Magnetization curves of an Ising model on the square lattice, with J₁, J₂, J₃ and J₅

The infinite square lattice consists of the integer points (x, y), with metric R² = x² + y². Each site has a spin σ = ±1, and H = Σ J σᵢσⱼ, counting each pair once, with couplings labelled by symmetry class.

class | R² | example | pairs per site
1 | 1 | (0,0) to (1,0) | 2
2 | 2 | (0,0) to (1,1) | 2
3 | 4 | (0,0) to (2,0) | 2
5 | 8 | (0,0) to (2,2) | 2

Bound the least energy per site E₀ at each magnetization M from 0 to 1, for (J₁, J₂, J₃, J₅) = (5, 5, −3, 5), (20, 4, 12, 5), (10, −5, 3, 1), (4, −2, 1, 1), (12, 3, 1, 1), (12, 3, 3, 2) and (5, 1, 1, 4).

With spatial averages M = ⟨σ⟩ and C = ⟨σᵢσⱼ⟩, the energy per site is E = 2J₁C₁ + 2J₂C₂ + 2J₃C₃ + 2J₅C₅. An inequality that holds in every state of a small cluster can be averaged over all the cluster's symmetry images. That makes it a linear constraint on these moments in any configuration, periodic or not. Below, a, b, c, … are the values on a cluster's sites, in order, and brackets give the classes of their pairs. Coexisting domains of two structures attain the chord between their points (M, E). Kanamori's method proves a chord to be E₀ by writing E minus the chord as a sum of nonnegative terms.

For (5, 5, −3, 5), E = 10C₁ + 10C₂ − 6C₃ + 10C₅. A search of periodic cells suggests these structures, with moments (M, C₁, C₂, C₃, C₅):
I: σ = −1 only where 2x + y ≡ 0, 1 mod 4 (4-site cell); (0, −1/2, 0, 0, −1); E = −15
II: σ = −1 only where 3x + y ≡ 0, 1 mod 6 (6-site cell); (1/3, 0, −1/3, 1/3, −1/3); E = −26/3
III: σ = −1 only where 2x + y ≡ 0 mod 4 (4-site cell); (1/2, 0, 0, 1/2, 0); E = −3
IV: σ = +1 everywhere; (1, 1, 1, 1, 1); E = 24

On the pair a (0,0), b (2,2) [in class 5], L₁ = ⟨(1−a)(1−b)⟩ = 1 − 2M + C₅ ≥ 0.
On the right triangle a (0,0), b (2,0), c (0,2) [ab, ac in class 3; bc in 5], ⟨(b+c−a)²⟩ = 3 − 4C₃ + 2C₅ ≥ 1, as the sum is odd, so L₂ = 1 − 2C₃ + C₅ ≥ 0.
On (0,0), (1,1), (2,2) [ab, bc in 2; ac in 5], (a+b+c)² ≥ 1 gives L₃ = 1 + 2C₂ + C₅ ≥ 0.
On the square a (0,0), b (1,0), c (0,1), d (1,1) [ab, ac, bd, cd in 1; ad, bc in 2], ⟨(a+b+c+d−1)²⟩ = 5 − 8M + 8C₁ + 4C₂ ≥ 1, so L₄ = 1 − 2M + 2C₁ + C₂ ≥ 0.
Chord I–II is exact, as E − (19M − 15) = (9/2)L₁ + 3L₂ + (5/2)L₃ + 5L₄ ≥ 0.
On (0,0), (1,1) [in class 2], L₅ = ⟨(1−a)(1−b)⟩ = 1 − 2M + C₂ ≥ 0.
Chord II–III is exact, as E − (34M − 20) = 7L₁ + 3L₂ + 5L₄ + 5L₅ ≥ 0.
On (0,0), (1,0) [in class 1], L₆ = ⟨(1−a)(1−b)⟩ = 1 − 2M + C₁ ≥ 0.
Chord III–IV is exact, as E − (54M − 30) = 7L₁ + 3L₂ + 10L₅ + 10L₆ ≥ 0.

So in a field, with energy E − hM, M = 0 for 0 < h < 19, M = 1/3 for 19 < h < 34, M = 1/2 for 34 < h < 54 and M = 1 for h > 54. A linear program at fixed M also bounds E₀, starting from the range that the one-site moment leaves each term alone (Fréchet's inequalities). The table gives its bound at the M of I, II and III as larger clusters are admitted, and the worst gap there, relative to the 15 by which I beats a random arrangement with the same M, which has E = 0.

M | 0 | 1/3 | 1/2 | gap
each term alone (Fréchet) | −36 | −16 | −6 | 140%
plus L on ≤ 3 sites | −20 | −12 | −3 | 33%
plus L on ≤ 4 sites | −15 | −26/3 | −3 | 0

For (20, 4, 12, 5), E = 40C₁ + 8C₂ + 24C₃ + 10C₅. The candidates are:
I: M = 0, E = −30
V: σ = −1 only where x − y ≡ 0 mod 3 (3-site cell); (1/3, −1/3, 1/3, −1/3, 1/3); E = −46/3
VI: σ = −1 only where 2x − y ≡ 0, 3 mod 8 (8-site cell); (1/2, 0, 1/4, 0, 0); E = 2
VII: σ = −1 only where 2x − y ≡ 0 mod 5 (5-site √5×√5 cell); (3/5, 1/5, 1/5, 1/5, 1/5); E = 82/5
IV: M = 1, E = 82

On (0,0), (1,0), (2,0) [ab, bc in 1; ac in 3], (a+b+c)² ≥ 1 gives L₇ = 1 + 2C₁ + C₃ ≥ 0.
On the square a (0,0), b (2,0), c (0,2), d (2,2) [ab, ac, bd, cd in 3; ad, bc in 5], ⟨(a+b+c+d−1)²⟩ = 5 − 8M + 8C₃ + 4C₅ ≥ 1, so L₈ = 1 − 2M + 2C₃ + C₅ ≥ 0.
On the centred square a (0,0), b (2,0), c (1,1), d (0,2), e (2,2) [ac, bc, cd, ce in 2; ab, ad, be, de in 3; ae, bd in 5], ⟨(a+b−c+d+e)²⟩ = 5 − 8C₂ + 8C₃ + 4C₅ ≥ 1, so L₉ = 1 − 2C₂ + 2C₃ + C₅ ≥ 0.
Chord I–V is exact, as E − (44M − 30) = 16L₄ + 4L₇ + 6L₈ + 4L₉ ≥ 0.
On the centred square a (0,−1), b (−1,0), c (0,0), d (1,0), e (0,1) [ac, bc, cd, ce in 1; ab, ad, be, de in 2; ae, bd in 3], ⟨(a+b+c+d+e−2)²⟩ = 9 − 20M + 8C₁ + 8C₂ + 4C₃ ≥ 1, so L₁₀ = 2 − 5M + 2C₁ + 2C₂ + C₃ ≥ 0.
Chord V–VI is exact, as E − (104M − 50) = 32L₆ + 10L₈ + 4L₁₀ ≥ 0.
On (0,0), (2,0) [in class 3], L₁₁ = ⟨(1−a)(1−b)⟩ = 1 − 2M + C₃ ≥ 0.
Chord VI–VII is exact, as E − (144M − 70) = 10L₁ + 32L₆ + 4L₁₀ + 20L₁₁ ≥ 0.
Chord VII–IV is exact, as E − (164M − 82) = 10L₁ + 8L₅ + 40L₆ + 24L₁₁ ≥ 0.
So M = 0 for 0 < h < 44, M = 1/3 for 44 < h < 104, M = 1/2 for 104 < h < 144, M = 3/5 for 144 < h < 164 and M = 1 for h > 164. At M = 0 the linear program's bound, with Fréchet's inequalities always kept, drops from −30 to −34 without L₇. No other single L matters there.

For (10, −5, 3, 1), E = 20C₁ − 10C₂ + 6C₃ + 2C₅. The candidates are:
VIII: σ = −1 only where x + y ≡ 0 mod 2 (2-site √2×√2 cell); (0, −1, 1, 1, 1); E = −22
IX: σ = −1 only where x − y ≡ 0, 2 mod 5 (5-site cell); (1/5, −3/5, 3/5, 1/5, 1/5); E = −82/5
V: M = 1/3, E = −34/3
IV: M = 1, E = 18

On the sites of L₃, (a−b+c)² ≥ 1 gives L₁₂ = 1 − 2C₂ + C₅ ≥ 0.
On (0,0), (2,0), (1,1) [ac, bc in 2; ab in 3], (a+b−c)² ≥ 1 gives L₁₃ = 1 − 2C₂ + C₃ ≥ 0.
Chord VIII–IX is exact, as E − (28M − 22) = 14L₆ + 3L₇ + 2L₁₂ + 3L₁₃ ≥ 0.
On the sites of L₉, ⟨(a+b−2c+d+e−1)²⟩ = 9 − 4M − 16C₂ + 8C₃ + 4C₅ ≥ 1, so L₁₄ = 2 − M − 4C₂ + 2C₃ + C₅ ≥ 0.
Chord IX–V is exact, as E − (38M − 24) = 18L₆ + L₇ + L₁₃ + 2L₁₄ ≥ 0.
Chord V–IV is exact, as E − (44M − 26) = 20L₆ + L₁₁ + L₁₃ + 2L₁₄ ≥ 0.
So M = 0 for 0 < h < 28, M = 1/5 for 28 < h < 38, M = 1/3 for 38 < h < 44 and M = 1 for h > 44.

For (4, −2, 1, 1), E = 8C₁ − 4C₂ + 2C₃ + 2C₅. The candidates are:
VIII: M = 0, E = −8
IX: M = 1/5, E = −32/5
X: σ = −1 only where 3x + 2y ≡ 0, 1, 5, 6 mod 13 (13-site √13×√13 cell); (5/13, −3/13, 5/13, 1/13, −3/13); E = −48/13
IV: M = 1, E = 8

Chord VIII–IX is exact, as E − (8M − 8) = 4L₆ + 2L₇ + 2L₁₂ ≥ 0.
On a (0,0), b (2,0), c (0,1), d (1,1), e (2,1), f (0,2), g (2,2), add these lines, whose means follow the arrows:
  −(a + b + c + e + f + g) → −6M
  ac + be + cf + eg → 4C₁
  −(ad + bd + df + dg) → −4C₂
  ab + af + bg + fg − ce → 3C₃
  ag + bf → 2C₅
Over 2⁷ states the least sum is −5, so L₁₅ = 5 − 6M + 4C₁ − 4C₂ + 3C₃ + 2C₅ ≥ 0.
Chord IX–X is exact, as E − ((44/3)M − 28/3) = (16/3)L₆ + (2/3)L₁₂ + (2/3)L₁₅ ≥ 0.
Chord X–IV is exact, as E − (19M − 11) = L₁ + 8L₆ + L₁₄ ≥ 0.
So M = 0 for 0 < h < 8, M = 1/5 for 8 < h < 44/3, M = 5/13 for 44/3 < h < 19 and M = 1 for h > 19.

For (12, 3, 1, 1), E = 24C₁ + 6C₂ + 2C₃ + 2C₅. The candidates are:
VIII: M = 0, E = −14
IX: M = 1/5, E = −10
XI: σ = −1 only where 3x + 2y ≡ 0, 1, 5, 6 mod 12 (12-site cell); (1/3, −1/3, 1/3, 1/6, −1/3); E = −19/3
XII: σ = −1 only where 2x − y ≡ 0, 3 mod 7 (7-site cell); (3/7, −1/7, 1/7, 1/7, −1/7); E = −18/7
III: M = 1/2, E = 1
VII: M = 3/5, E = 34/5
IV: M = 1, E = 34

Chord VIII–IX is exact, as E − (20M − 14) = 10L₄ + 2L₇ + 2L₁₂ ≥ 0.
On a (−1,0), b (0,0), c (1,0), d (2,0), e (−1,1), f (0,1), g (1,1), k (2,1), l (−1,2), m (0,2), o (1,2), p (2,2), add:
  −5(e + f + g + k) − 6(a + d + l + p) − 7(b + c + m + o) → −72M
  3(ab + ae + bc + bf + cd + cg + dk + el + fm + go + kp + lm + mo + op) + 2fg + ef + gk → 46C₁
  be + ck + em + ko − 2(bg + cf + fo + gm) − 3(af + dg + fl + gp) → −16C₂
  3(ac + al + bd + dp + lo + mp) + bm + co − 2(eg + fk) → 16C₃
  3(ao + bp + cl + dm) → 12C₅
Over 2¹² states the least sum is −46, so L₁₆ = 23 − 36M + 23C₁ − 8C₂ + 8C₃ + 6C₅ ≥ 0.
Chord IX–XI is exact, as E − ((55/2)M − 31/2) = 9L₄ + (1/4)L₆ + (1/2)L₁₂ + (1/4)L₁₆ ≥ 0.
On a (0,0), b (1,0), c (2,0), d (0,1), e (1,1), f (2,1), g (0,2), k (1,2), l (2,2), add:
  −2e − 5(b + d + f + k) − 9(a + c + g + l) → −58M
  3(ab + ad + bc + cf + dg + fl + gk + kl) + be + de + ef + ek → 28C₁
  bd + bf + dk + fk → 4C₂
  3(ac + ag + cl + gl) − 2(bk + df) → 8C₃
  3(al + cg) → 6C₅
Over 2⁹ states the least sum is −28, so L₁₇ = 14 − 29M + 14C₁ + 2C₂ + 4C₃ + 3C₅ ≥ 0.
Chord XI–XII is exact, as E − ((79/2)M − 39/2) = (1/2)L₁ + 5L₄ + 7L₆ + (1/2)L₁₇ ≥ 0.
Chord XII–III is exact, as E − (50M − 24) = 2L₁ + 2L₄ + 16L₆ + 2L₁₀ ≥ 0.
Chord III–VII is exact, as E − (58M − 28) = 2L₁ + 2L₅ + 20L₆ + 2L₁₀ ≥ 0.
Chord VII–IV is exact, as E − (68M − 34) = 2L₁ + 6L₅ + 24L₆ + 2L₁₁ ≥ 0.
So M = 0 for 0 < h < 20, M = 1/5 for 20 < h < 55/2, M = 1/3 for 55/2 < h < 79/2, M = 3/7 for 79/2 < h < 50, M = 1/2 for 50 < h < 58, M = 3/5 for 58 < h < 68 and M = 1 for h > 68. At M = 0 the linear program's bound drops from −14 to −23 without L₄ and −15 without L₇. No other single L matters there.

For (12, 3, 3, 2), E = 24C₁ + 6C₂ + 6C₃ + 4C₅. The candidates are:
I: M = 0, E = −16
V: M = 1/3, E = −20/3
XII: M = 3/7, E = −16/7
VI: M = 1/2, E = 3/2
VII: M = 3/5, E = 8
IV: M = 1, E = 40

On a (1,−1), b (0,0), c (1,0), d (2,0), e (−1,1), f (0,1), g (1,1), k (2,1), l (3,1), m (0,2), o (1,2), p (2,2), r (1,3), add:
  −(b + d + m + p) − 2(a + c + e + f + k + l + o + r) − 4g → −24M
  2(cg + fg + gk + go) + ac + bc + bf + cd + dk + ef + fm + kl + kp + mo + op + or → 20C₁
  bg + dg + gm + gp → 4C₂
  ag + co + eg + fk + gl + gr → 6C₃
  ae + al + er + lr → 4C₅
Over 2¹³ states the least sum is −14, so L₁₈ = 7 − 12M + 10C₁ + 2C₂ + 3C₃ + 2C₅ ≥ 0.
Chord I–V is exact, as E − (28M − 16) = 2L₄ + 2L₁₈ ≥ 0.
Chord V–XII is exact, as E − (46M − 22) = 2L₄ + (2/3)L₁₀ + (4/3)L₁₇ ≥ 0.
Chord XII–VI is exact, as E − (53M − 25) = L₁ + 6L₆ + 2L₁₀ + L₁₇ ≥ 0.
Chord VI–VII is exact, as E − (65M − 31) = 4L₁ + 18L₆ + 3L₁₀ + 3L₁₁ ≥ 0.
Chord VII–IV is exact, as E − (80M − 40) = 4L₁ + 6L₅ + 24L₆ + 6L₁₁ ≥ 0.
So M = 0 for 0 < h < 28, M = 1/3 for 28 < h < 46, M = 3/7 for 46 < h < 53, M = 1/2 for 53 < h < 65, M = 3/5 for 65 < h < 80 and M = 1 for h > 80. At M = 0 the linear program's bound drops from −16 to −18 without L₄. No other single L matters there.

For (5, 1, 1, 4), E = 10C₁ + 2C₂ + 2C₃ + 8C₅. The candidates are:
I: M = 0, E = −13
XI: M = 1/3, E = −5
XII: M = 3/7, E = −2
VI: M = 1/2, E = 1/2
VII: M = 3/5, E = 22/5
IV: M = 1, E = 22

On a cluster of 16 sites, optimized weights (not listed), checked on all 2¹⁶ states, give L₁₉ = 49 − 85M + 60C₁ + 4C₂ + 23C₃ + 17C₅ ≥ 0.
Chord I–XI is not proved: E − (24M − 183/14) = (345/56)L₁ + (55/28)L₄ + (25/56)L₁₂ + (11/28)L₁₈ + (1/28)L₁₉ ≥ 0 falls 1/14 short, at moments (3/14, −11/28, 3/14, 1/14, −4/7) for which no structure was found.
Chord XI–XII is exact, as E − ((63/2)M − 31/2) = (13/2)L₁ + L₄ + L₆ + (1/2)L₁₇ ≥ 0.
Chord XII–VI is exact, as E − (35M − 17) = 7L₁ + 4L₆ + (2/3)L₁₀ + (1/3)L₁₇ ≥ 0.
Chord VI–VII is exact, as E − (39M − 19) = 8L₁ + 8L₆ + L₁₀ + L₁₁ ≥ 0.
Chord VII–IV is exact, as E − (44M − 22) = 8L₁ + 2L₅ + 10L₆ + 2L₁₁ ≥ 0.
So M = 3/7 for 63/2 < h < 35, M = 1/2 for 35 < h < 39, M = 3/5 for 39 < h < 44 and M = 1 for h > 44. This leaves out the structures next to an unproved chord.

The searches whose results were kept took 2 s.